A Delsarte–Yudin test of an eigenspace embedding of the Grassmann graph of 2-dimensional subspaces of GF(2)⁵ as a ground state of 1/r² on S¹²³

N = 155 classical particles lie on the unit sphere in ℝ¹²⁴, and r is the chord between two. The energy E sums 1/r² over all 11935 pairs, and E₀ is its minimum. The candidate is the vertices of the Grassmann graph of 2-dimensional subspaces of GF(2)⁵, which is distance-regular with intersection array {42, 24; 1, 9}, projected on the eigenspace −3 of its adjacency matrix and normalized.

Bounds are rounded outwards (lower ones down, upper ones up). Unlike other decimals, differences from a bound (also as percentages) use its printed value.

A vertex has 42, 112 others at graph distances 1, 2. The eigenvalue equation for the inner products t_i at distance i reads 42t₁ = −3, 1 + 17t₁ + 24t₂ = −3t₁, so they are −1/14, 1/56. Their squares sum to 5/4 over all vertices, which confirms the dimension 155/(5/4) = 124.

With t = x·y = 1 − r²/2, a pair has f(t) = 1/(2 − 2t). The zonal polynomials of S¹²³ are P₁ = t, P₂ = (124t² − 1)/123, P₃ = (42t³ − t)/41, … Decimals are calculated from unrounded values, and then rounded.
t | partners n | f | P₂ | P₃
−1/14 | 42 | 7/15 | −6/2009 | 11/8036
1/56 | 112 | 28/55 | −251/32144 | −221/514304
So E/N = ½ Σ n f = 2107/55. The candidate's structure factors S_k = 1 + Σ n P_k are S₁ = 0, S₂ = 0, S₃ = 4635/4592, so it's a 2-design. Any configuration's S_k are sums of squares, and for h = Σ c_k P_k,
2E/N = 155c₀ − h(1) + Σ n (f − h) + Σ_(k≥1) c_k S_k.
A bound needs h ≤ f and c₁, c₂, … ≥ 0.

Interpolating f at its own −1/14, −1/14, 1/56, 1/56 gives Newton coefficients 7/15, 98/225, 5488/12375, 307328/680625, and h = 114352/226875 + 0.5108119 P₁ + (112504/226875) P₂ + 0.440787 P₃. It proves E₀/N ≥ 38.0866, and misses the candidate by (c₃S₃)/2 ≈ 0.222.

In an ideal 2-design, the 154 partners would have Σt = −1, Σt² = 1/4. Radau quadrature puts them at −1 and the root of 204t + 1, that is at −1, −0.0049, with weights 0.25, 153.75. Let h touch f nearby. The divided differences of f at −1, 0, 0 are
order 0: 1/4, 1/2, 1/2
order 1: 1/4, 1/2
order 2: 1/4
Newton's products expand as
t + 1 = 1 + P₁
(t + 1)t = 1/124 + P₁ + (123/124) P₂
So h = 249/496 + (1/2) P₁ + (123/496) P₂. The slack f − h = (1/4)(t + 1)t²/(1 − t) is nonnegative on [−1, 1). Hence E₀/N ≥ (155c₀ − h(1))/2 = (155 × 249/496 − 5/4)/2, and
38.2812 ≤ E₀/N ≤ 38.3091.

These bounds differ by 0.0279, which is 5.5% of the 0.509 saved over random positions. Of the slack, 83.4% comes from t = −1/14 and 16.6% from t = 1/56.

Lower degrees give 38.251 (degree 1, contacts at −0.006).